H in a harmonic well, m = 1, odd in z: a moment bootstrap for the energy, and which identities to add

An electron moves at distance r from a charge 1 fixed at the origin, and at distance ρ from the z axis. A harmonic trap centred on the origin has frequency 0.03 along z and 0 across. E is the lowest level with angular momentum 1 about the z axis that is odd in z. In atomic units
  H = −∇²/2 + V, with V = 9z²/20000 − 1/r.
A large variational calculation gives E ≈ −0.0386087 (computed), and the continuum for this symmetry starts at 0.045. The task is to prove a lower bound without a basis set.

The configurations are 0 ≤ ρ ≤ r, and V = −1/r + 9r²/20000 − 9ρ²/20000. The lowest state is unique and has no nodes beyond those that its symmetry forces, so it is χ times a function of r and ρ, where χ = (x + iy)z. As ∇²χ = 0, ∇²(χf) = χΔf, where Δf = ∇²f + 2∇χ·∇f/χ. Then
  |∇r|² = 1, |∇ρ|² = 1, ∇r·∇ρ = ρ/r, Δr = 6/r, Δρ = 3/ρ.

Let ψ be the lowest state, ⟨X⟩ the mean of X with weight |ψ|², and g = ∇ ln(ψ/χ). For any function f, ⟨f(H − E)⟩ = 0, which after integrating by parts reads
  ⟨f|g|²/2 + f(V − E) − Δf/4⟩ = 0.
For any vector field Y, integrating by parts gives
  ⟨Y·g + div Y/2⟩ = 0,
where div includes the weight |χ|², so that div(h∇v) = ∇h·∇v + hΔv. Here Y and ∇f must stay bounded near the charges, have no jumps, and grow at most like a power, so that no boundary term is left. The bootstrap keeps a few of these identities, forgets that they come from a wave function, and allows any probability distribution of the configuration and of g that satisfies them. The bound is the lowest energy of any allowed distribution. An identity that this distribution already satisfies can't improve it alone. One that it violates may not either, if other distributions tie with it. To prove a bound, add the identities with multipliers, so that f and Y become sums, and κ multiplies the virial theorem, ⟨|g|²/2 − V′/2⟩ = 0, where V′ is the derivative of V with respect to a dilation, which multiplies each term by its degree in length. Completing the square in g gives
  ⟨f(V − E) − κV′/2 − Δf/4 + div Y/2 − |Y|²/(2(f + κ))⟩ ≤ 0, provided that f ≥ 0 and f + κ ≥ 0.
So if the function in these brackets is nowhere negative with E₀ in place of E, then (E − E₀)⟨f⟩ ≥ 0, and E ≥ E₀. “Proved” means that this was verified rigorously for all configurations by Bernstein subdivision. Proved bounds are rounded down, and the gaps and their percentages come from the bounds and E as printed. Limits are for ε → 0⁺, and a vanishing probability can still add to a mean that is large there. The distributions are rounded, so they meet even the kept identities only to within about 3% of their terms.

Each round scans a list of 17 simple identities for single additions, taking each f with its matching Y. It also looks for groups, by adding all the identities up to some degree and, if they gain, dropping the least useful in turn. It sets aside additions that gain too little, are numerically doubtful, or would bring more than 6 new identities or 17 in all. Of the rest it keeps the one with the largest estimate of ln(old gap/new gap)/(n + 1), even if another has a better bound. Here n is the number of identities added, and the gap is to the computed E. Any other additions shown are picked afterwards, and only if their bounds are worse and don't nearly tie. The tests on the distributions also come afterwards, and play no part in the choice.

Start with (1) and (2):
  (1) f = 1: ⟨|g|²⟩/2 − ⟨1/r⟩ + 9⟨r²⟩/20000 − 9⟨ρ²⟩/20000 − E = 0.
  (2) Y = ∇r: ⟨∇r·g⟩ + 3⟨1/r⟩ = 0.
With f = 1 and Y = 0.334∇r, E ≥ −0.0558 is proved, which leaves a gap of 0.017 to the computed E.
The allowed distribution with the lowest energy is about this one (computed), which no wave function has:
  probability 1 at r = 10, ρ = 10 (perpendicular to the axis), with g = −0.334∇r
  probability 0.011ε at r = ε, ρ = 0 (at the origin, along the axis), with g = −0.334∇r

Round 1. Some of the candidate identities, tested on this distribution with E = −0.0558:
  (3) Y = ρ∇ρ: ⟨ρ∇ρ·g⟩ + 2 = 0.
    Here the left side is −3.34 + 2.00 ≈ −1.34.
  (4) f = r: ⟨r|g|²⟩/2 − 3⟨1/r⟩/2 − 1 + 9⟨r³⟩/20000 − 9⟨rρ²⟩/20000 − E⟨r⟩ = 0.
    Here the left side is 0.56 − 0.17 − 1.00 + 0.45 − 0.45 + 0.56 ≈ −0.05.
  (5) Y = r∇r: ⟨r∇r·g⟩ + 7/2 = 0.
    Here the left side is −3.34 + 3.50 ≈ 0.16.
  (6) f = r²: ⟨r²|g|²⟩/2 − 7/2 − ⟨r⟩ + 9⟨r⁴⟩/20000 − 9⟨r²ρ²⟩/20000 − E⟨r²⟩ = 0.
    Here the left side is 5.6 − 3.5 − 10.0 + 4.5 − 4.5 + 5.6 ≈ −2.3.
  (7) Y = r²∇r: ⟨r²∇r·g⟩ + 4⟨r⟩ = 0.
    Here the left side is −33.4 + 40.0 ≈ 6.6.
  (8) f = ρ²: ⟨ρ²|g|²⟩/2 − 2 − ⟨ρ²/r⟩ + 9⟨r²ρ²⟩/20000 − 9⟨ρ⁴⟩/20000 − E⟨ρ²⟩ = 0.
    Here the left side is 5.6 − 2.0 − 10.0 + 4.5 − 4.5 + 5.6 ≈ −0.8.
  (9) Y = ρ²∇r: ⟨ρ²∇r·g⟩ + 4⟨ρ²/r⟩ = 0.
    Here the left side is −33.4 + 40.0 ≈ 6.6.
  (10) The virial theorem, from ⟨[H, G]⟩ = 0 for the generator G of dilations: ⟨|g|²⟩/2 − ⟨1/r⟩/2 − 9⟨r²⟩/20000 + 9⟨ρ²⟩/20000 = 0.
    Here the left side is 0.0558 − 0.0555 − 0.0450 + 0.0450 ≈ 0.0003.
Adding identities to those kept so far would give (computed):
  (3), (4) and (5): E ≥ −0.0440
  (6) and (7): no gain (meaning under about 1% of what is left to gain)
  (8) and (9): E ≥ −0.0512
  (10): no gain
Keep (3), (4) and (5). Leaving one of them out would give, for example (computed):
  (3) and (4) alone: E ≥ −0.0517
  (4) and (5) alone: no gain
With f = 1 + 0.001r and Y = (0.354 + 0.009r)∇r − 0.0092ρ∇ρ, E ≥ −0.0441 is proved, which leaves a gap of 0.0055.

Round 2. Adding identities to those kept so far would give (computed):
  (6) and (7): E ≥ −0.0399
  (10): no gain
  (8) and (9): E ≥ −0.0428
Keep (6) and (7). Leaving one of them out would give, for example (computed):
  (6) alone: E ≥ −0.0412
With f = 1 − 0.0737r + 0.00213r² and Y = (0.3028 − 0.015r + 0.0006r²)∇r − 0.00543ρ∇ρ, E ≥ −0.03999 is proved, which leaves a gap of 0.0014.

Round 3. Some of the candidate identities:
  (11) Y = rρ∇ρ: ⟨rρ∇ρ·g⟩ + 2⟨r⟩ + ⟨ρ²/r⟩/2 = 0.
Adding identities to those kept so far would give (computed):
  (10): E ≥ −0.03956
  (8) and (9): E ≥ −0.03892
  (9): E ≥ −0.03992
  (11): E ≥ −0.03872
Keep (11). With f = 1 + 0.0244r + 0.00044r² and Y = (0.34569 + 0.01443r + 0.00142r²)∇r + (−0.001887ρ − 0.0013rρ)∇ρ, E ≥ −0.038721 is proved, which leaves a gap of 0.00011.

Round 4. Some of the candidate identities:
  (12) f = r³: ⟨r³|g|²⟩/2 − 6⟨r⟩ − ⟨r²⟩ + 9⟨r⁵⟩/20000 − 9⟨r³ρ²⟩/20000 − E⟨r³⟩ = 0.
  (13) Y = r³∇r: ⟨r³∇r·g⟩ + 9⟨r²⟩/2 = 0.
Adding identities to those kept so far would give (computed):
  (10): E ≥ −0.038632
  (12) and (13): E ≥ −0.038716
Keep (10). With f = 1 + 0.029515r + 0.000268r², Y = (0.35937 + 0.01588r + 0.0014r²)∇r + (−0.0017367ρ − 0.00133rρ)∇ρ and κ = 0.067, E ≥ −0.038633 is proved, which leaves a gap of 0.000024.
One more round was tried, but did not end in a better proved bound.

With 9 identities, the gap is 0.14% of the first one, and 0.029% of the binding energy.